Gap of a frustration-free condensate with 5 modes

N bosons with annihilators a, b, c, d, e have the Hamiltonian H/N, where H = B₁†B₁ + B₂†B₂ + B₃†B₃ + 2B₄†B₄ + 2B₅†B₅ + B₆†B₆ + B₇†B₇ and
B₁ = 2ac − b²
B₂ = 4ad − bc
B₃ = ae − bd
B₄ = 2ae − c²
B₅ = 2bd − c²
B₆ = be − 2cd
B₇ = ce − 4d²
Bound the least nonzero level Δ as N → ∞.

All bounds are rounded outwards (lower ones down, upper ones up). The percentage width comes from the printed bounds.

H is a sum of positive terms hᵢⱼ, one for each pair of particles. On monomials in the creation operators it acts by differentiation, and is an integer matrix. It conserves n(b) + 2n(c) + 3n(d) + 4n(e). Two particles: H = [[4,−4], [−2,2]] on ac,b²; H = [[16,−4], [−4,1]] on ad,bc; H = [[9,−1,−8], [−1,9,−8], [−4,−4,8]] on ae,bd,c²; H = [[1,−2], [−2,4]] on be,cd; H = [[1,−8], [−4,32]] on ce,d²; and H = 0 on any other pair. So a pair term has norm 33.

Upper bounds. A condensate φ on which every B vanishes has zero energy. Move one boson to an eigenvector of the weighted sum of ∇B∇Bᵀ/|φ|². That state is an eigenstate of H/N up to an error of order 1/√N, so each nonzero eigenvalue x is at least Δ. A search for condensates with low x gave these examples. By amplitudes a:b:c:d:e,
1:0:0:0:0 has [[0,0,0,0,0], [0,0,0,0,0], [0,0,4,0,0], [0,0,0,16,0], [0,0,0,0,9]], x²(x − 4)(x − 9)(x − 16) = 0, so Δ ≤ 4.
0:0:0:0:1 has [[9,0,0,0,0], [0,1,0,0,0], [0,0,1,0,0], [0,0,0,0,0], [0,0,0,0,0]], x²(x − 1)²(x − 9) = 0, so Δ ≤ 1.
1:4:8:8:32 has [[10496,−640,−2144,0,288], [−640,1728,−1008,−256,120], [−2144,−1008,2324,−2064,128], [0,−256,−2064,4512,−580], [288,120,128,−580,89]]/1169, so Δ ≤ 2.078.
1:2:2:1:2 has [[68,−26,−32,12,18], [−26,33,−24,2,3], [−32,−24,80,−48,−16], [12,2,−48,132,−26], [18,3,−16,−26,17]]/14, x²(7x³ − 165x² + 1198x − 2728) = 0, so Δ ≤ 4.854.

Lower bounds. H² sums products of pair terms that coincide (≥ 0), share one particle (T) or are disjoint (R ≥ 0). If T + tR ≥ κH for n particles and some fixed t, averaging over the n-subsets of N particles gives T + tR(n − 3)/(N − 3) ≥ κH(N − 2)/(n − 2). For large N the left side is at most H², so Δ ≥ κ/(n − 2). For n = 3, κ is the least generalized eigenvalue away from the zero mode. On the worst classes of connected states on which H acts:
a²d,abc,b³: H = [[32,−4,0], [−8,5,−12], [0,−2,6]], T = [[512,−80,48], [−160,40,−60], [16,−10,24]], κ² − 20κ + 60 = 0, κ = 10 − 2√10
a²e,abd,ac²,b²c: H = [[18,−1,−8,0], [−2,25,−8,−8], [−8,−4,16,−4], [0,−4,−4,4]], T = [[162,−25,−136,40], [−50,305,−152,−64], [−136,−76,192,−24], [40,−32,−24,18]], 19κ³ − 501κ² + 3498κ − 2736 = 0, κ = 0.8923
abe,acd,b²d,bc²: H = [[10,−2,−2,−8], [−2,24,−4,−8], [−1,−2,20,−8], [−4,−4,−8,10]], T = [[19,−22,−16,0], [−22,304,−84,−88], [−8,−42,234,−88], [0,−44,−88,66]], 143κ³ − 3683κ² + 26283κ − 34463 = 0, κ = 1.682
ace,ad²,b²e,bcd,c³: H = [[14,−8,−4,−1,−24], [−4,64,0,−4,0], [−2,0,4,−2,0], [−1,−8,−4,14,−24], [−4,0,0,−4,24]], T = [[162,−352,−44,94,−504], [−176,2560,32,−240,192], [−22,32,10,−24,96], [94,−480,−48,182,−504], [−84,64,32,−84,384]], 30κ⁴ − 1911κ³ + 31076κ² − 121400κ + 45024 = 0, κ = 0.4135
ade,bce,bd²,c²d: H = [[25,−4,−2,−8], [−4,3,−8,−4], [−1,−4,50,−8], [−4,−2,−8,16]], T = [[289,−20,−82,−168], [−20,10,−120,40], [−41,−60,1314,−376], [−84,20,−376,192]], 65κ³ − 2741κ² + 26736κ − 30020 = 0, κ = 1.288
ae²,bde,c²e,cd²: H = [[18,−1,−8,0], [−2,10,−8,−4], [−8,−4,10,−8], [0,−2,−8,40]], T = [[162,−10,−88,68], [−20,23,16,−116], [−88,8,66,−120], [68,−58,−120,576]], 109κ³ − 2706κ² + 16692κ − 15507 = 0, κ = 1.125
be²,cde,d³: H = [[2,−2,0], [−4,5,−24], [0,−4,96]], T = [[2,−4,48], [−8,76,−1632], [16,−272,6144]], κ² − 65κ + 60 = 0, κ = (65 − √3985)/2
ce²,d²e: H = [[2,−8], [−8,32]], T = [[2,−8], [−8,32]], κ = 1
So Δ ≥ 0.413.
For n = 4, t = 1, κ is the least generalized eigenvalue away from the zero mode. On the worst classes of connected states on which H acts:
ace²,ad²e,b²e²,bcde,bd³,c³e,c²d²: H = [[24,−8,−4,−1,0,−24,0], [−8,73,0,−4,−3,0,−8], [−2,0,6,−2,0,0,0], [−2,−8,−8,16,−24,−24,−8], [0,−1,0,−4,123,0,−8], [−8,0,0,−4,0,27,−8], [0,−4,0,−2,−12,−12,56]], T + R = [[524,−504,−88,82,48,−816,264], [−504,3746,64,−252,−438,384,−848], [−44,32,28,−32,48,96,16], [164,−504,−128,325,−2424,−504,−88], [16,−146,32,−404,11814,192,−1264], [−272,128,64,−84,192,630,−368], [132,−424,16,−22,−1896,−552,2112]], κ = 1.8537
be³,cde²,d³e: H = [[3,−2,0], [−6,6,−24], [0,−8,96]], T + R = [[6,−8,48], [−24,154,−1656], [48,−552,6240]], κ² − 67κ + 122 = 0, κ = (67 − √4001)/2
ce³,d²e²: H = [[3,−8], [−12,32]], T + R = [[6,−16], [−24,64]], κ = 2
So Δ ≥ 0.926.

Lower bounds on Δ as n grows. Knabe's version uses only the n-particle gap ε and the pair term's norm, and the other columns are κ/(n − 2):
n | largest matrix | gap ε of H ≥ | Knabe (ε − 33)/(n − 2) | t = 0 | t = 1 | t = 100 | seconds
3 | 5 | 5.956 | none | 0.413 | 0.413 | 0.413 | 0.06
4 | 8 | 6.912 | none | 0.753 | 0.926 | 0.936 | 0.08
5 | 12 | 7.868 | none | 0.859 | 0.936 | 0.936 | 0.1
7 | 24 | 9.78 | none | 0.936 | 0.936 | 0.936 | 0.2
10 | 55 | 12.64 | none | 0.937 | 0.937 | 0.937 | 0.4
15 | 150 | 17.43 | none | 0.937 | 0.937 | 0.937 | 2

So 0.937 ≤ Δ ≤ 1, a width of 6.3% of the upper bound. A worst state (uncertified) at n = 15, t = 100 has mean composition ≈0:5:1:2:92%, against 0:0:0:0:100% for the best condensate above.